Matching powers in a factorization for a four-term power-law potential in four dimensions

(a) A particle in four dimensions has H = −∇² + V with V = r⁴/4 + 3r² − 5r/2 − 9/r (ħ²/2m = 1). E₀ is its lowest energy. Choose the factorization so as to cancel as much of V as possible. Does it give E₀ exactly?
(b) As in (a), with V = 9r⁴/4 + 9r² − 15r/2 − 9/r.

Bounds are rounded outwards (lower ones down, upper ones up). Percentages come from the rounded numbers as printed.

(a) The ground state has no node, so work among radial states. Here ∇²ψ = ψ″ + 3ψ′/r, with weight r³.

For real W(r), integrating ‖ψ′ + Wψ‖² by parts gives H = A†A + U, with A = d/dr + W and U = V + div W − W², where div W = W′ + 3W/r (it is enough to treat ψ that vanish near r = 0). As A†A ≥ 0, E₀ ≥ inf U, and a number lies under U if the difference can be written with no negative term. Take W = ar² + br + k, and cancel the coefficients in U of
  r⁴: 1/4 − a² = 0, take a = 1/2
  r³: −2ab = −b = 0, so b = 0
  r²: −2ak − b² + 3 = 3 − k = 0, so k = 3

With W = r²/2 + 3,
  div W = 5r/2 + 9/r and W² = r⁴/4 + 3r² + 9
  U = −9
is constant. A annihilates χ = exp(−∫W), and χ = e^(−r³/6 − 3r) has finite energy. So E₀ = −9 exactly.

For comparison: the state ψ = e^(−ar) has ⟨rⁿ⁺¹⟩/⟨rⁿ⟩ = (n + 4)/(2a), and kinetic energy a². So ⟨H⟩ = a² + 105/(8a⁴) + 15/a² − 5/a − 6a, which has a minimum near a = 3.27, and a = 10/3 gives E₀ ≤ 100/9 + 1701/16000 + 27/20 − 3/2 − 20 < −8.932. That is too high by 0.65% of the kinetic energy (10.4).

(b) Take W = ar² + br + k, and cancel the coefficients in U of
  r⁴: 9/4 − a² = 0, take a = 3/2
  r³: −2ab = −3b = 0, so b = 0
  r²: −2ak − b² + 9 = 9 − 3k = 0, so k = 3

With W = 3r²/2 + 3,
  div W = 15r/2 + 9/r and W² = 9r⁴/4 + 9r² + 9
  U = −9
is constant. A annihilates χ = exp(−∫W), and χ = e^(−r³/2 − 3r) has finite energy. So E₀ = −9 exactly.

For comparison: take ψ = (1 + 10r/3)φ with φ = e^(−5r), so that ψ′/φ = −50r/3 − 5/3. Averaging over the normalized φ², ⟨rⁿ⁺¹⟩/⟨rⁿ⟩ = (n + 4)/10, so ⟨1/r⟩ = 10/3, ⟨r⟩ = 2/5, ⟨r²⟩ = 1/5, ⟨r³⟩ = 3/25, ⟨r⁴⟩ = 21/250, ⟨r⁵⟩ = 42/625 and ⟨r⁶⟩ = 189/3125. Then
  norm = ⟨100r²/9 + 20r/3 + 1⟩ = 20/9 + 8/3 + 1 = 53/9
  kinetic = ⟨2500r²/9 + 500r/9 + 25/9⟩ = 500/9 + 200/9 + 25/9 = 725/9
  potential = ⟨25r⁶ + 15r⁵ + 409r⁴/4 − 70r³/3 − 41r² − 215r/2 − 60 − 9/r⟩ = 189/125 + 126/125 + 8589/1000 − 14/5 − 41/5 − 43 − 60 − 30 = −132891/1000
and E₀ ≤ (725/9 − 132891/1000)/(53/9) < −8.887. That is too high by 0.90% of the kinetic energy (12.6).